Choosing N-representability conditions beyond P, Q and G: 6 electrons in 6 orbitals of the molecule OCN(O)Cl with its C–N bond stretched to 2.50 Å

The molecule CH₄ClNO₂ (SMILES OCN(O)Cl, with its heavy atoms numbered from the left), with its C–N bond stretched from 1.45 to 2.50 Å. Bond lengths in Å: N–O4 1.36; N–Cl 1.80. We keep 6 electrons in 6 localized RHF/6-31G* orbitals, and freeze the other 44. Filled in the mean field: 1 = σ(N–O4), 2 = σ(N–Cl), 3 = σ(C–N). Empty: 4 = σ*(C–N), 5 = σ*(N–Cl), 6 = σ*(N–O4).

H = Σ h_pq E_pq + ½ Σ (pq|rs)(E_pq E_rs − δ_qr E_ps), where E_pq = a_p†a_q + b_p†b_q, and a and b annihilate up and down electrons. Our bounds are for this finite model, defined by these rounded integrals, with h_pq = h_qp, (pq|rs) = (qp|rs) = (rs|pq) and all others zero. Repulsion integrals under 15 were replaced by their mean field. All energies are in millihartree.
h11 = −3386, h22 = −2813, h33 = −2614, h44 = −1790, h55 = −2364, h66 = −2424, h12 = −96, h13 = −184, h14 = −53, h15 = −45, h16 = −309, h23 = −157, h24 = −46, h25 = −498, h26 = −59, h34 = 578, h35 = −41, h36 = −64, h45 = −15, h46 = 12, h56 = −4
(11|11) = 809, (11|22) = 387, (11|33) = 428, (11|44) = 304, (11|55) = 442, (11|66) = 727, (22|22) = 596, (22|33) = 388, (22|44) = 278, (22|55) = 534, (22|66) = 410, (33|33) = 544, (33|44) = 420, (33|55) = 427, (33|66) = 454, (44|44) = 471, (44|55) = 300, (44|66) = 320, (55|55) = 555, (55|66) = 479, (66|66) = 722
(13|13) = 22, (15|15) = 17, (16|16) = 201, (23|23) = 22, (25|25) = 150, (26|26) = 15, (34|34) = 143, (35|35) = 22, (36|36) = 23, (56|56) = 27
(11|13) = 42, (11|14) = 34, (11|16) = −41, (11|25) = 127, (11|26) = 30, (11|34) = −130, (11|36) = 24, (11|45) = 19, (22|12) = 15, (22|15) = 22, (22|16) = 84, (22|23) = 41, (22|24) = 25, (22|25) = 22, (22|34) = −107, (22|35) = 20, (33|13) = 23, (33|16) = 100, (33|23) = 19, (33|25) = 120, (33|34) = −103, (33|36) = 16, (33|56) = −16, (44|14) = −18, (44|16) = 53, (44|24) = −24, (44|25) = 68, (44|34) = 36, (55|13) = 16, (55|14) = 15, (55|16) = 106, (55|23) = 31, (55|24) = 23, (55|25) = 85, (55|34) = −136, (55|35) = 15, (66|13) = 32, (66|14) = 32, (66|23) = 17, (66|24) = 15, (66|25) = 146, (66|26) = 20, (66|34) = −149, (66|36) = 16, (66|45) = 19
(13|34) = −19, (13|36) = 20, (14|34) = −15, (15|56) = 18, (16|25) = 54, (16|34) = −53, (16|46) = 18, (23|34) = −20, (23|35) = 18, (24|34) = −18, (25|34) = −61, (25|45) = 15, (26|56) = 18, (36|46) = −15

How cheaply can we bound the energy E of the lowest singlet to within 0.3? The variational 2-RDM (two-electron reduced density matrix) lower bound, or bootstrap, is a semidefinite program. Its unknowns are the one- and two-body moments (expectation values), and it minimizes ⟨H⟩ under conditions that the true state meets. The moments that it finds, the minimizer, need not be those of any state. They can be taken real, and averaged over spin rotations. We start with the sum rules ⟨N⟩ = 6, ⟨E_pq N⟩ = 6⟨E_pq⟩ and ⟨S²⟩ = 0, and with ⟨O†O⟩ ≥ 0 for every O that removes two electrons (the P condition), adds two (Q) or moves one (G). At each step we try further conditions, going on to larger ones, up to a limit, if none gains much. We shortlist them by their results, and from that list keep the cheapest that meets the target, or else the cheapest that gains at least three quarters as much as the best.

For orbital 1, say, α1 = a1†a1, β1 = b1†b1, α1′ = 1 − α1, n1 = E11, m1 = 2 − n1, S1 is its spin, and s1 and d1 project on single and double occupation. A configuration lists the number of electrons in each orbital. The upper bound comes from a trial state, here the lowest singlet eigenvector, at −11043.354. Its main configurations, with their weights rounded down, are 222000 90.2%, 220200 4.5%, 221100 1.2%, 202020 1.2%, 022002 0.83%, 211110 0.52%. Numbers are computed in floating point unless they are called proved. Proved bounds are rounded outwards. Unproved energies and gains can be off by 1 in their last digit, as we round them so that they add up. Working uses the printed numbers, an expectation value given without working uses the unrounded moments, and a 0 may be a small number rounded.

Step 1. P, Q and G give −11048.226, which leaves a gap of 4.872. We show a few of the moments, rounded, in units of 10⁻⁴. We mostly pick ones that differ a lot from the trial state's, or that a test below depends on.
moment | meaning | trial state | minimizer
d5 | σ*(N–Cl) doubly occupied | 148 | 177
d6 | σ*(N–O4) doubly occupied | 95 | 113
m2m3 | holes in σ(N–Cl) times holes in σ(C–N) | 141 | 353
m3n6 | holes in σ(C–N) times electrons in σ*(N–O4) | 57 | 234
S2·S5 | spin correlation of σ(N–Cl) and σ*(N–Cl) | −63 | −66
S3·S6 | spin correlation of σ(C–N) and σ*(N–O4) | 1 | 23
E52E43 | electrons from σ(N–Cl) to σ*(N–Cl) and from σ(C–N) to σ*(C–N) | 1389 | 1660
Against the trial state, the minimizer changes the terms of H that move no electrons by +7.68. Among the others, it saves most on moving two electrons from σ(N–Cl) and σ(C–N) to σ*(C–N) and σ*(N–Cl) (−3.31), then a pair from σ(N–O4) to σ*(N–O4) (−1.61), then a pair from σ(N–Cl) to σ*(N–Cl) (−1.38).
With K = n4 + n5 + n6 electrons excited, ⟨K(K − 1)⟩/⟨K⟩ would be 1 for double excitations alone. It is 1.03 in the trial state and 1.49 in the minimizer, whose excitations come in larger bunches.

Erdahl's T1 condition is ⟨O†O + OO†⟩ ≥ 0 for any sum O of products of three annihilators. The three-body terms cancel. T2 is like T1, but for products of a creator followed by two annihilators. The negative eigenvalues of the whole T1 matrix, over spin orbitals, add up to −2012 in those units, with most weight on products of the orbitals 136 (8%), 345 (7%), 245 (7%) and 235 (7%). Those of T2 add up to −9517, led by 3†25 (3%), 5†34 (3%), 4†34 (3%) and 3†34 (3%).

To find the numbered tests, we scan thousands of simple inequalities at the minimizer, and pick a few that it breaks, favouring short ones with a large estimated gain.

(1) W = S1·S6 − S3·S6 vanishes unless σ*(N–O4) has an unpaired electron. If only orbital 1 has one too, W ≥ −¾, and if only 3 has, W ≥ −¼. If both have, W is 0 in the quartet and ±½√3 in the doublets. So, rounding down, W ≥ −⅞ s6.
⟨⅞ s6 + S1·S6 − S3·S6⟩ = ⅞(31) + (−25) − 23 ≈ −20.9, which is impossible. The trial state gives 4.6. Mixing in 20.9/25.5 ≈ 82% of the trial state would repair it, so alone it can close at most that much of the gap.

(2) X = β2′ + α5 − β5 takes integer values, so X(X − 1) ≥ 0.
⟨½X(X − 1)⟩ = ⟨β5 + β2′α5 − β2′β5 − α5β5⟩ = 217 + 167 − 211 − 177 = −4, which is impossible. The trial state gives 0.9. So alone it can close at most 4/4.9 ≈ 82% of the gap.

Braces limit O to some orbitals. Three sets in braces give the orbitals for each of O's three factors. Doublet or quartet limits O to that spin. We can ask that a few orbitals have a positive reduced density matrix, with only the electron numbers and spins that the other orbitals can complete. Its higher moments are new unknowns, shared with any other condition on those orbitals.
A condition's cost is its number of Lagrange multipliers: one for an equation or inequality, and r(r + 1)/2 for each spin block with r rows, which makes 2034 for P, Q and G. Its least eigenvalue is that of its matrix at the current minimizer, in the moments' units, with a row for each distinct product of operators. Its gain is the rise in the bound when we add it and solve again. A density matrix has a row for each allowed state. Higher moments are chosen to make the least eigenvalue as large as possible, even where kept conditions share them.
To search for good orbitals for a type of condition, we estimate the gains of many choices, solve with up to three of the most promising, and list the best. Other candidates may just take the orbitals of a numbered test. In all we solve with 27 conditions, and list 12. From a long list like this one we also drop some at random, but never the best of all.
condition | cost | least eigenvalue | gain
(2) alone | 1 | – | 0.033
(1) alone | 1 | – | 0.102
(2) for every choice of orbitals | 30 | – | 0.041
T1 on {3,4,5} | 37 | −25 | 0.320
quartet T2 on {2,3,5} | 45 | −28 | 0.276
T2 on {2,5,6}†{4}{3,4} | 51 | −37 | 0.215
density matrix of {2,3,5} | 105 | −2.6 | 0.507
(1) for every choice of orbitals | 120 | – | 0.143
T1 on {2,3,4,5} | 220 | −62 | 1.142
density matrices of all pairs | 225 | −8.1 | 0.121
T2 on {3,4}†{2,4,5}{2,3,4,5} | 543 | −52 | 0.688
T1 on {2,5}{1,2,3,4}{1,3,4,5} | 573 | −66 | 1.958
We keep T1 on {2,5}{1,2,3,4}{1,3,4,5}, and the gap falls to 2.914.

Step 2. The unit is now 10⁻⁵.
moment | meaning | trial state | minimizer
d6 | σ*(N–O4) doubly occupied | 952 | 1084
m1n4 | holes in σ(N–O4) times electrons in σ*(C–N) | 955 | 2582
n4n6 | electrons in σ*(C–N) times electrons in σ*(N–O4) | 507 | 2233
S4·S6 | spin correlation of σ*(C–N) and σ*(N–O4) | −10 | −180
E61E43 | electrons from σ(N–O4) to σ*(N–O4) and from σ(C–N) to σ*(C–N) | 8353 | 10318
⟨K(K − 1)⟩/⟨K⟩ is 1.23, against 1.03 in the trial state.

The negative eigenvalues of T1 add up to −8536, led by 134 (14%), 256 (13%), 136 (8%) and 146 (7%). Those of T2 add up to −39439, led by 6†34 (5%), 4†16 (4%), 4†34 (3%) and 4†36 (3%).

(3) W = 2 S1·S6 + S4·S6 vanishes unless σ*(N–O4) has an unpaired electron. If only orbital 1 has one too, W ≥ −3/2, and if only 4 has, W ≥ −¾. If both have, W is ¾ in the quartet and −¾ ± ½√3 in the doublets. So, rounding down, W ≥ −(13/8) s6.
⟨(13/8) s6 + 2 S1·S6 + S4·S6⟩ = (13/8)(369) + 2(−286) + (−180) ≈ −152, which is impossible. The trial state gives 48.

(4) This tests the amplitude for moving an electron from σ(N–O4) to σ*(C–N) with the T2 operators u = b6†a1a6, v = b6†a4a6 and w = b5†a5a6, writing (u,v) for ⟨u†v + vu†⟩.
(u,u) = ⟨α1α6β6′ + α1′α6′β6⟩ = ⟨α6 − α1′α6 + α1′β6 − α6β6⟩ = 1269 − 1234 + 1044 − 1084 = −5, which is already impossible
(v,v) = ⟨α4α6β6′ + α4′α6′β6⟩ = ⟨β6 + α4α6 − α4β6 − α6β6⟩ = 1269 + 498 − 618 − 1084 = 65
(w,w) = ⟨α5β5′α6 + α5′β5α6′⟩ = ⟨β5 − α5β5 + α5α6 − β5α6⟩ = 2076 − 1632 + 145 − 154 = 435
(u,v) = ⟨a4†a1α6 − a4†a1β6⟩ = 4 − (−57) = 61
(u,w) = ⟨−a5†b6†b5a1⟩ = 110
(v,w) = ⟨−a5†b6†b5a4⟩ = 5
For O = 5u − 2v − w, (O,O) = 25(−5) + 4(65) + 435 − 20(61) − 10(110) + 4(5) = −1730, which is impossible. The trial state gives 928. So alone it can close at most 1730/2658 ≈ 65% of the gap.

T2′ extends T2 by letting each of its two squares add its own single annihilators, on any of the same orbitals, to O.
We solve with 24 conditions, and list 11.
condition | cost | least eigenvalue | gain
(4) alone | 1 | – | 0.059
T2 on {5,6}†{6}{1,4,5} | 99 | −82 | 0.087
density matrix of {1,4,6} | 105 | −15 | 0.262
(3) for every choice of orbitals | 120 | – | 0.026
doublet T2 on {1,3,5,6}†{6}{3,4} | 136 | −226 | 0.034
T2 on {3,4,6}†{6}{1,4,6} | 141 | −195 | 0.120
T1 on {1,3,4,6} | 220 | −273 | 0.443
T2′ on {3,4,6}†{1,4}{3,6} | 606 | −200 | 0.291
T1 on {1,2,3,4,6} | 875 | −355 | 0.867
T2′ on {3,4,6}†{1,4}{3,5,6} | 1252 | −203 | 0.380
T1 on {1,4,6}{3,5,6}{1,2,3,4} | 1396 | −331 | 1.016
We keep T1 on {1,2,3,4,6}, and the gap falls to 2.047.

Step 3. The unit is now 10⁻⁴.
moment | meaning | trial state | minimizer
m1n5 | holes in σ(N–O4) times electrons in σ*(N–Cl) | 32 | 74
n5n6 | electrons in σ*(N–Cl) times electrons in σ*(N–O4) | 26 | 64
E51E56 | electrons from σ(N–O4) to σ*(N–Cl) and from σ*(N–O4) to σ*(N–Cl) | −3 | −22
E52E43 | electrons from σ(N–Cl) to σ*(N–Cl) and from σ(C–N) to σ*(C–N) | 1389 | 1480
E61E43 | electrons from σ(N–O4) to σ*(N–O4) and from σ(C–N) to σ*(C–N) | 835 | 1012

The negative eigenvalues of T1 add up to −315, led by 126 (9%), 156 (7%), 235 (7%) and 345 (7%). Those of T2 add up to −1568, led by 5†16 (4%), 4†34 (4%), 6†25 (4%) and 3†25 (3%).

(5) This tests the amplitude for moving a pair from σ*(N–Cl) to σ*(N–O4) with the T2 operators u = a5†a1a6, v = b1†a1b2, w = b6†b5a6 and x = b6†a1b5.
(u,u) = ⟨α1α5′α6 + α1′α5α6′⟩ = ⟨α6 + α1′α5 − α1′α6 − α5α6⟩ = 123 + 18 − 119 − 16 = 6
(v,v) = ⟨α1β1′β2 + α1′β1β2′⟩ = ⟨β1′ − α1′β1′ + α1′β2′ − β1′β2′⟩ = 132 − 98 + 17 − 14 = 37
(w,w) = ⟨β5α6β6′ + β5′α6′β6⟩ = ⟨β6 + β5α6 − β5β6 − α6β6⟩ = 123 + 16 − 16 − 101 = 22
(x,x) = ⟨α1β5β6′ + α1′β5′β6⟩ = ⟨β5 − α1′β5 + α1′β6 − β5β6⟩ = 207 − 19 + 98 − 16 = 270
(u,v) = ⟨a6†b1†b2a5⟩ = 3
(u,w) = ⟨a5†b5†b6a1⟩ = −11
(u,x) = ⟨a6†b6†b5a5⟩ = 29
(v,w) = 0
(v,x) = ⟨b2†b6†b5b1⟩ = −69
(w,x) = ⟨−a6†a1β5 + a6†a1β6⟩ = −(−7) + (−15) = −8
For O = 6u − 2v + 2w − x, (O,O) = 36(6) + 4(37) + 4(22) + 270 − 24(3) + 24(−11) − 12(29) − 8(0) + 4(−69) − 4(−8) = −206, which is impossible. The trial state gives 236.

We solve with 19 conditions, and list 9.
condition | cost | least eigenvalue | gain
(5) with any coefficients | 10 | −4.7 | 0.019
density matrix of {1,2,5,6} | 860 | −0.67 | 0.320
T1 on {1,2,3,5,6} | 875 | −17 | 0.216
doublet T2 on {2,3,5,6}†{1,6}{1,2,5} | 990 | −9.6 | 0.094
T2 on {1,4,5,6}†{5,6}{1,2,6} | 1200 | −13 | 0.107
quartet T2 on {1,2,3,4,5} | 1275 | −12 | 0.278
T1 on {1,4,6}{3,5,6}{1,2,3,4} | 1396 | −11 | 0.268
T2 on {1,4,5,6}†{5,6}{1,2,3,5} | 2236 | −15 | 0.149
all of T1 | 2695 | −19 | 0.642
We keep all of T1, and the gap falls to 1.405.

Step 4.
moment | meaning | trial state | minimizer
m2m3 | holes in σ(N–Cl) times holes in σ(C–N) | 141 | 115
m2n4 | holes in σ(N–Cl) times electrons in σ*(C–N) | 171 | 144
n4n5 | electrons in σ*(C–N) times electrons in σ*(N–Cl) | 114 | 83
E52E43 | electrons from σ(N–Cl) to σ*(N–Cl) and from σ(C–N) to σ*(C–N) | 1389 | 1483
E61E43 | electrons from σ(N–O4) to σ*(N–O4) and from σ(C–N) to σ*(C–N) | 835 | 977
Against the trial state, the minimizer changes the terms of H that move no electrons by +2.64. Among the others, it saves most on moving two electrons from σ(N–O4) and σ(C–N) to σ*(C–N) and σ*(N–O4) (−1.50), then two electrons from σ(N–Cl) and σ(C–N) to σ*(C–N) and σ*(N–Cl) (−1.15), then a pair from σ(N–Cl) to σ*(N–Cl) (−0.77).

The negative eigenvalues of T2 add up to −274, led by 4†34 (13%), 3†34 (11%), 6†16 (6%) and 5†25 (5%).

We solve with 14 conditions, and list 9.
condition | cost | least eigenvalue | gain
quartet T2 on {1,2,4,5} | 300 | −0.38 | 0.004
density matrix of {1,2,5,6} | 860 | −0.07 | 0.087
T2′ on {1,4,5}†{2,5}{3,4,5} | 1066 | −0.33 | 0.003
doublet T2 on {1,2,3,4,6}†{1,4,6}{1,3,4,6} | 2850 | −0.85 | 0.003
quartet T2 | 4095 | −2.2 | 0.114
doublet T2 on {3,4,5,6}†{3,4,5,6}{1,2,3,4,5,6} | 8256 | −15 | 0.218
T2′ on {2,3,4,5}†{1,3,4,5}{2,4,5,6} | 9128 | −4.3 | 0.067
T2′ on {2,3,4,5,6} | 10455 | −7.6 | 0.105
T2′ on {2,3,4,5,6}†{1,3,4,5}{2,3,4,5,6} | 16513 | −23 | 0.537
We keep T2′ on {2,3,4,5,6}†{1,3,4,5}{2,3,4,5,6}, and the gap falls to 0.868.

We stop here, as the conditions have grown too costly.

These four additions cost 20656, and fall short of the target. Leaving out each addition in turn would lose 0.000, 0.000, 0.163 and 0.537. For comparison, P, Q and G would leave 1.405 with all of T1 at a cost of 2695, or 0.178 with all of T2′ at a cost of 30201.

For the conditions that we kept, the Lagrange multipliers write H as a constant plus terms with nonnegative expectation values (a sum-of-squares certificate, too long to print). Rounding them and the trial state, checking in exact arithmetic and rounding the result outwards proves −11044.222 ≤ E ≤ −11043.353.
Evaluating the certificate in the trial state shows where the remaining gap is, rounded so as to add up: 0.018 in P, 0.067 in Q, 0.456 in G, 0.083 in all of T1 and 0.244 in T2′ on {2,3,4,5,6}†{1,3,4,5}{2,3,4,5,6}. The other conditions have under 0.001 each.